Ising network of six spins with a mode that stretches one bond and shortens another

With Pauli matrices X, Y, Z, and no cut-off on the quanta, whose energy is the unit,
H = h + a†a + gV(a + a†), g = 0.5,
h = X₁ + X₂ + X₃ + X₄ + X₅ + X₆ + 0.25(Z₁Z₂ + Z₁Z₆ + Z₂Z₃ + Z₂Z₆ + Z₃Z₄ + Z₄Z₅ + Z₅Z₆),
V = Z₂Z₆ − Z₃Z₄.
Enclose the lowest energy E.

Bounds are rounded outwards (lower ones down, upper ones up). Gaps come from the printed numbers.

h has the lowest level −6.104. With |A|² = A†A, dropping |a + gV|² leaves h − 0.25V² ≥ −6.632, where
V² = 2 − 2Z₂Z₃Z₄Z₆.
The bound ignores the commutators
C = [h, V] = −2i(Y₂Z₆ + Z₂Y₆ − Y₃Z₄ − Z₃Y₄),
D = [V, C] = −4(X₂ + X₃ + X₄ + X₆),
C†C = 16 + 8(X₂X₆ + X₃X₄) − 8(Y₂Y₃Z₄Z₆ + Y₂Z₃Y₄Z₆ + Z₂Y₃Z₄Y₆ + Z₂Z₃Y₄Y₆).

Eigenstates have ⟨[H, Va]⟩ = ⟨(C − V)a − gV²⟩ = 0. Adding cg times this and its adjoint turns the square into |a + g(1 − c)V − gcC|², and leaves h − g²[(1 + c²)V² − c(1 − c)D + c²C†C]. Its lowest level, a lower bound on E for any c, is at least −6.465 at c = 0.05, −6.356 at 0.1, −6.305 at 0.15, −6.315 at 0.2 and −6.390 at 0.25 (near the best of eleven values tried, 10 ms in all). For c = 0.15 the operator is
h − 0.255625V² + 0.031875D − 0.005625C†C = −0.60125 + X₁ + X₅ + 0.8725(X₂ + X₃ + X₄ + X₆) + 0.25(Z₁Z₂ + Z₁Z₆ + Z₂Z₃ + Z₂Z₆ + Z₃Z₄ + Z₄Z₅ + Z₅Z₆) − 0.045(X₂X₆ + X₃X₄) + 0.045(Y₂Y₃Z₄Z₆ + Y₂Z₃Y₄Z₆ + Z₂Y₃Z₄Y₆ + Z₂Z₃Y₄Y₆) + 0.51125Z₂Z₃Z₄Z₆.

The adiabatic bound works with the coordinate q = (a + a†)/2 instead. The zero-point energy of an oscillator of frequency κ gives a†a ≥ (1 − κ²)q² − (1 − κ)/2, and what is left can be minimized at each q. The lowest level of h + qV is concave in q, so it lies above its chords, and its slope is at most 2 in size. At q = −1.2, −1, …, 1.2 it is at least −6.802, −6.603, −6.433, −6.295, −6.193, −6.129, −6.105, −6.12, −6.176, −6.27, −6.4, −6.563, −6.755. With κ = 0.65 the worst piece is −4.402 + 2q + 0.5775q² − 0.175, at q ≈ −1.732, so E ≥ −6.309. A finer and wider grid gives −6.262 at κ = 0.7, and a coherent state at q = 0 gives E ≤ −6.104.

Ritz gives −6.203 with 1 quantum, −6.2167 with 2 and −6.219075 with 4. From below, E ≥ x if every 64×64 pivot Fₙ = h + n − x − (n + 1)g²VFₙ₊₁⁻¹V is positive, where a completed square shows Fₙ ≥ n/2 for large n. With that and Ritz at 17 quanta, E is in [−6.2191071, −6.2191070] (70 ms). Relative to the shift from h's level (≈ 0.115) the gaps are 359% (square), 75% (commutator) and 37% (adiabatic).

uncertified means | h | V² | D | C†C
lowest level at c = 0 | −6.07 | 2.24 | 15.61 | 27.72
at c = 0.15 | −6.08 | 2.18 | 15.62 | 28.59
Ritz state, with ⟨a†a⟩ ≈ 0.044 | −6.00 | 2.10 | 15.28 | 31.42

As g varies, with the lower bounds on the left:
g | square | commutator (c) | adiabatic (κ) | E | coherent state
0.125 | −6.136 | −6.116 (0.15) | −6.115 (0.98) | [−6.111, −6.110] | −6.104
0.25 | −6.230 | −6.151 (0.15) | −6.143 (0.93) | [−6.130, −6.129] | −6.104
0.375 | −6.393 | −6.213 (0.15) | −6.194 (0.85) | [−6.165, −6.164] | −6.104
0.5 | −6.632 | −6.305 (0.15) | −6.262 (0.7) | [−6.220, −6.219] | −6.104
0.75 | −7.380 | −6.613 (0.2) | −6.586 (0.25) | [−6.440, −6.439] | −6.161
1 | −8.576 | −7.562 (0.1) | −7.697 (0.1) | [−7.283, −7.282] | −7.214